Quantum Max Cut on a graph with 7 vertices and 10 edges

On 7 qubits, hᵢⱼ = (1 − SWAPᵢⱼ)/2 projects on a singlet. Bound the top eigenvalue λ of Σ hᵢⱼ over the 10 edges 1–2, 2–3, 2–5, 2–6, 2–7, 3–4, 3–7, 4–5, 5–6, 6–7.

Bounds are rounded outwards (lower ones down, upper ones up). Percentages come from the printed bounds, and the share of λ that the matching achieves is rounded down.

Any state's score bounds λ from below. A maximum cut, {1,3,5,7} | {2,4,6}, misses 2–6, 3–7, and scores 8/2 as a product state. Singlets on the matching 2–7, 3–4, 5–6 leave 1/4 on the other edges, and score 3 + 7/4 = 4.75.

From above, a star of d edges has Σh ≤ (d+1)/2, so the positive parts of 2⟨h⟩ − 1 form a fractional matching. Its dual, yᵢ + yⱼ ≥ 1 with y = 1 on {2} and 1/2 on {3…7} (0 elsewhere), gives λ ≤ (10 + 3.5)/2 = 6.75.

Squares of Hermitian operators are nonnegative, and expand by h² = h and {hᵢⱼ, hᵢₖ} = (hᵢⱼ + hᵢₖ − hⱼₖ)/2. Images are under (3 5)(6 7).
  (6 − 4h₁₂ − 2(h₂₃ + h₂₅) − (h₂₆ + h₂₇))² = 36 − 20h₁₂ − 12(h₂₃ + h₂₅) − 6.5(h₂₆ + h₂₇) − 4(h₁₃ + h₁₅) − 2(h₁₆ + h₁₇ + h₃₅) − (h₃₆ + h₃₇ + h₅₆ + h₅₇) − 0.5h₆₇, weight 1
  (8 − 5h₁₂ − 2(h₂₃ + h₂₅ + h₂₆ + h₂₇))² = 64 − 35h₁₂ − 17(h₂₃ + h₂₅ + h₂₆ + h₂₇) − 5(h₁₃ + h₁₅ + h₁₆ + h₁₇) − 2(h₃₅ + h₃₆ + h₃₇ + h₅₆ + h₅₇ + h₆₇), weight 1
  (7 − 3h₂₃ − 4(h₃₄ + h₃₇))² = 49 − 21h₂₃ − 26(h₃₄ + h₃₇) − 6(h₂₄ + h₂₇) − 8h₄₇, weight 1, 2 images
  (3 − 2(h₃₄ + h₄₅))² = 9 − 6(h₃₄ + h₄₅) − 2h₃₅, weight 5
  (5 − 2h₂₆ − 3(h₅₆ + h₆₇))² = 25 − 10h₂₆ − 13.5(h₅₆ + h₆₇) − 3(h₂₅ + h₂₇) − 4.5h₅₇, weight 2, 2 images
The weighted sum is ≥ 0, with constant 36 + 64 + 2×49 + 5×9 + 2×2×25 = 343. Dropping non-edges, each coefficient of −h should reach 56:
  1–2: 20 + 35 = 55, short by 1
  2–3, 2–5: 12 + 17 + 21 + 2×3 = 56
  2–6, 2–7: 6.5 + 17 + 6 + 2×10 + 2×3 = 55.5, short by 0.5 each
  3–4, 4–5: 26 + 5×6 = 56
  3–7, 5–6: 1 + 2 + 26 + 2×13.5 = 56
  6–7: 0.5 + 2 + 2×2×13.5 = 56.5
Since h ≤ 1, λ ≤ (343 + 2)/56 < 6.1608.

Diagonalization certifies 5.57074 ≤ λ ≤ 5.57075. Measured from the lower end, the stars are 21% off and these squares 11%. At level k of a hierarchy, a semidefinite program finds the best sum of squares of degree-k polynomials in Paulis or swaps:
  Pauli level 1 (13 moments): λ ≤ 7.3577, 32% off
  swap level 1 (70 moments): λ ≤ 5.5966, 0.46% off
  Pauli level 2 (70 moments): λ ≤ 5.57168, 0.017% off
  swap level 2 (127 moments, 0.5 s): λ ≤ 5.57075, <0.001% off

Uncertified ⟨h⟩ at swap level 1 (in brackets, the top eigenstate), for one edge of each symmetry class: 0.70 (0.67) on 1–2, 0.59 (0.63) on 2–3, 0.27 (0.27) on 2–6, 0.70 (0.72) on 3–4, 0.45 (0.36) on 3–7, 0.87 (0.95) on 6–7. The relaxation puts 7.566 on the 21 pairs within {1…7}, where a total spin ≥ 1/2 allows (7 − 1)(7 + 3)/8 = 7.5. That constraint alone gives 5.5863, closing 40% of the gap. Summed before rounding, the relaxation puts 3.177 on 3–4, 3–7, 4–5, 5–6, 6–7, whose top eigenvalue is ≈ 3.118. That constraint alone gives 5.5848, closing 46% of the gap.

Total spin 7/2 scores 0. For each lower total spin S, the top eigenvalue, and its bound from swap level 1 with ⟨hS²⟩ = S(S+1)⟨h⟩ imposed:
  S = 5/2, irrep [6,1], dimension 7 − 1 = 6: x/2 ≈ 3.075, where x⁴ − 13x³ + 55x² − 86x + 42 = 0; bound 3.076
  S = 3/2, irrep [5,2], dimension 21 − 7 = 14: 4.607; bound 4.664
  S = 1/2, irrep [4,3], dimension 35 − 21 = 14: 5.571; bound 5.583
Only S = 1/2 has a bound reaching λ.

By the printed squares alone, the matching achieves 4.75/6.1608 ≥ 77.1% of λ.